Order of two Bloch levels at Γ in an orthorhombic lattice with space group Pnma

A particle in the infinite continuum has H = −∇² + V, with

V = −1.5 C₁ + 1.5 C₂ + 0.8 C₃
C₁ = cos x cos z
C₂ = sin x sin y cos z
C₃ = sin 2x sin z

The coordinates are the phases bᵢ·r of the cell's reciprocal basis, so ∇² = ∂x² + 1.5∂y² + 2∂z², with energies in units of ħ²b₁²/2m. Reciprocal vectors G = (h, j, l) have integer entries, and |G|² = h² + 1.5j² + 2l².

At Bloch vector k = (0, 0, 0), sector A is even under (x, y, z) → (x, −y + π, z), and odd under (−x + π, y + π, z + π) and (x + π, y, −z + π). Sector B is even under (−x + π, y + π, z + π) and (x, −y + π, z), and odd under (x + π, −y + π, −z + π). Bound their lowest levels, E_A and E_B, and Δ = E_B − E_A.

Bounds are rounded outwards (lower ones down, upper ones up). Percentages, and bounds on Δ for this V, come from the printed numbers.

Term by term V ≥ −(1.5×1 + 1.5×1 + 0.8×1) = −3.8, and subdividing the cell proves V ≥ v = −2.27.

Sector A has symmetrized waves of kinetic energy 1, 2, 2.5, …, of which ten are needed.

function | kinetic energy t | mean square
f₁ = cos x | 1 | 1/2
f₂ = cos z | 2 | 1/2
f₃ = sin x sin y | 2.5 | 1/4
f₄ = sin x sin z | 3 | 1/4
f₅ = cos 2x cos z | 6 | 1/4
f₆ = sin 2x sin y cos z | 7.5 | 1/8
f₇ = cos x cos 2z | 9 | 1/4
f₈ = sin x sin y cos 2z | 10.5 | 1/8
f₉ = sin 3x sin z | 11 | 1/4
f₁₀ = sin 2x sin 2z | 12 | 1/4

C₁f₁ = (1/2) f₂ + (1/2) f₅
C₂f₁ = (1/2) f₆
C₃f₁ = (1/2) f₄ + (1/2) f₉
Vf₁ = −0.75 f₂ + 0.4 f₄ − 0.75 f₅ + 0.75 f₆ + 0.4 f₉
C₁f₂ = (1/2) f₁ + (1/2) f₇
C₂f₂ = (1/2) f₃ + (1/2) f₈
C₃f₂ = (1/2) f₁₀
Vf₂ = −0.75 f₁ + 0.75 f₃ − 0.75 f₇ + 0.75 f₈ + 0.4 f₁₀

So f₁ has energy θ = 1, and squared couplings (after normalization) w₂ = 0.75² = 0.5625, w₄ = 0.4²/2 = 0.08, w₅ = 0.75²/2 = 0.28125, w₆ = 0.75²/4 = 0.140625 and w₉ = 0.4²/2 = 0.08. Orthogonal to f₁ and f₂, H ≥ t + v ≥ 2.5 − 2.27 = 0.23. So E = −0.01 is a lower bound if the Schur complement of H − E on f₁ and f₂ is nonnegative. Each other function lowers that by at most the product of its couplings over t + v − E, which leaves 1/2 × [[a, b], [b, c]], with
a = 1.01 − 0.08/0.74 − 0.28125/3.74 − 0.140625/5.24 − 0.08/8.74 ≥ 0.79
c = 2.01 − 0.28125/0.24 − 0.28125/6.74 − 0.140625/8.24 − 0.08/9.74 ≥ 0.771
b = −0.75
As a > 0 and ac ≥ b², E_A ≥ −0.01. From above, f₁ + u f₂ has energy (1 − 1.5 u + 2 u²)/(1 + u²), and u = 0.54 gives E_A ≤ 0.60.

Sector B starts at t = 1, 2.5, 3, …, of which twelve are needed.

function | t | mean square
g₁ = sin x | 1 | 1/2
g₂ = cos x sin y | 2.5 | 1/4
g₃ = cos x sin z | 3 | 1/4
g₄ = sin y cos z | 3.5 | 1/4
g₅ = sin 2x cos z | 6 | 1/4
g₆ = sin x cos 2y | 7 | 1/4
g₇ = cos 2x sin y cos z | 7.5 | 1/8
g₈ = sin x cos 2z | 9 | 1/4
g₉ = cos x sin y cos 2z | 10.5 | 1/8
g₁₀ = cos 3x sin z | 11 | 1/4
g₁₁ = sin 2x sin y sin 2z | 13.5 | 1/8
g₁₂ = sin x cos 2y cos 2z | 15 | 1/8

C₁g₁ = (1/2) g₅
C₂g₁ = (1/2) g₄ − (1/2) g₇
C₃g₁ = (1/2) g₃ − (1/2) g₁₀
Vg₁ = 0.4 g₃ + 0.75 g₄ − 0.75 g₅ − 0.75 g₇ − 0.4 g₁₀
C₁g₄ = (1/2) g₂ + (1/2) g₉
C₂g₄ = (1/4) g₁ − (1/4) g₆ + (1/4) g₈ − (1/4) g₁₂
C₃g₄ = (1/2) g₁₁
Vg₄ = 0.375 g₁ − 0.75 g₂ − 0.375 g₆ + 0.375 g₈ − 0.75 g₉ + 0.4 g₁₁ − 0.375 g₁₂

Here θ = 1, and w₃ = 0.4²/2 = 0.08, w₄ = 0.75²/2 = 0.28125, w₅ = 0.75²/2 = 0.28125, w₇ = 0.75²/4 = 0.140625 and w₁₀ = 0.4²/2 = 0.08. Keeping g₁ and g₄, with E = 0.04 below 2.5 − 2.27:
a = 0.96 − 0.08/0.69 − 0.28125/3.69 − 0.140625/5.19 − 0.08/8.69 ≥ 0.7315
c = 1.73 − 0.28125/0.19 − 0.0703125/4.69 − 0.0703125/6.69 − 0.140625/8.19 − 0.04/11.19 − (9/256)/12.69 ≥ 0.2007
b = 0.375
As a > 0 and ac ≥ b², E_B ≥ 0.04. From above, g₁ + u g₄ has energy (1 + 0.75 u + 1.75 u²)/(1 + 0.5 u²), and u = −0.29 gives E_B ≤ 0.893.

So far −0.56 ≤ Δ ≤ 0.903, which leaves the order open. Now let P project on a sector's n functions of least kinetic energy, listed above or not. Ritz's upper bound ignores the rest. Schur's lower bound keeps the couplings to them, but lowers V to −2.27 among them. Aronszajn's lowers W = V + 2.27 ≥ 0 to WP(PWP)⁻¹PW, and also bounds the second level, which Temple's inequality needs.

sector | n | Ritz (upper) | Schur | Aronszajn | Temple | (upper − best lower)/splitting | time
A | 1 | 1.00 | −0.65 | −0.43 | no bound | 495% | 4 ms
A | 3 | 0.57 | 0.31 | 0.33 | −1.27 | 83% | 4 ms
A | 7 | 0.510 | 0.451 | 0.455 | 0.256 | 19% | 4 ms
A | 16 | 0.4691 | 0.4648 | 0.4649 | 0.4398 | 1.5% | 5 ms
A | 36 | 0.465702 | 0.465630 | 0.465631 | 0.464579 | 0.025% | 8 ms
A | 80 | 0.46563660 | 0.46563654 | 0.46563653 | 0.46563494 | 2.1×10⁻⁵% | 15 ms
B | 1 | 1.00 | 0.22 | 0.22 | no bound | 270% | 4 ms
B | 3 | 0.97 | 0.35 | 0.52 | −0.70 | 156% | 4 ms
B | 7 | 0.783 | 0.742 | 0.744 | 0.591 | 14% | 5 ms
B | 17 | 0.7558 | 0.7539 | 0.7540 | 0.7395 | 0.62% | 5 ms
B | 38 | 0.754312 | 0.754241 | 0.754242 | 0.753121 | 0.024% | 7 ms
B | 84 | 0.75424798 | 0.75424792 | 0.75424792 | 0.75424630 | 2.1×10⁻⁵% | 14 ms

Hence 0.28861132 ≤ Δ ≤ 0.28861144, and A is lower. Among all the levels at this k (uncertified), E_A is band 2 and E_B is band 3.

First-order perturbation theory gives Δ = 0, missing the splitting. Second order gives 1 − 0.5625/1 − 0.08/2 − 0.28125/5 − 0.140625/6.5 − 0.08/10 ≈ 0.31162 for A, which is provably too low, by about 53% of |Δ|. For B it gives 1 − 0.08/2 − 0.28125/2.5 − 0.28125/5 − 0.140625/6.5 − 0.08/10 ≈ 0.76162, which is provably too high, by about 2.6% of |Δ|.

With λV in place of V, the two unrounded second-order sums predict Δ ≈ 0.45 λ².

λ | predicted | certified Δ
−1 | 0.450 | [0.288, 0.289]
0.25 | 0.0281 | [0.0270, 0.0271]
0.5 | 0.113 | [0.0979, 0.0980]
1 | 0.450 | [0.288, 0.289]
2 | 1.80 | [0.547, 0.548]
4 | 7.20 | [0.548, 0.549]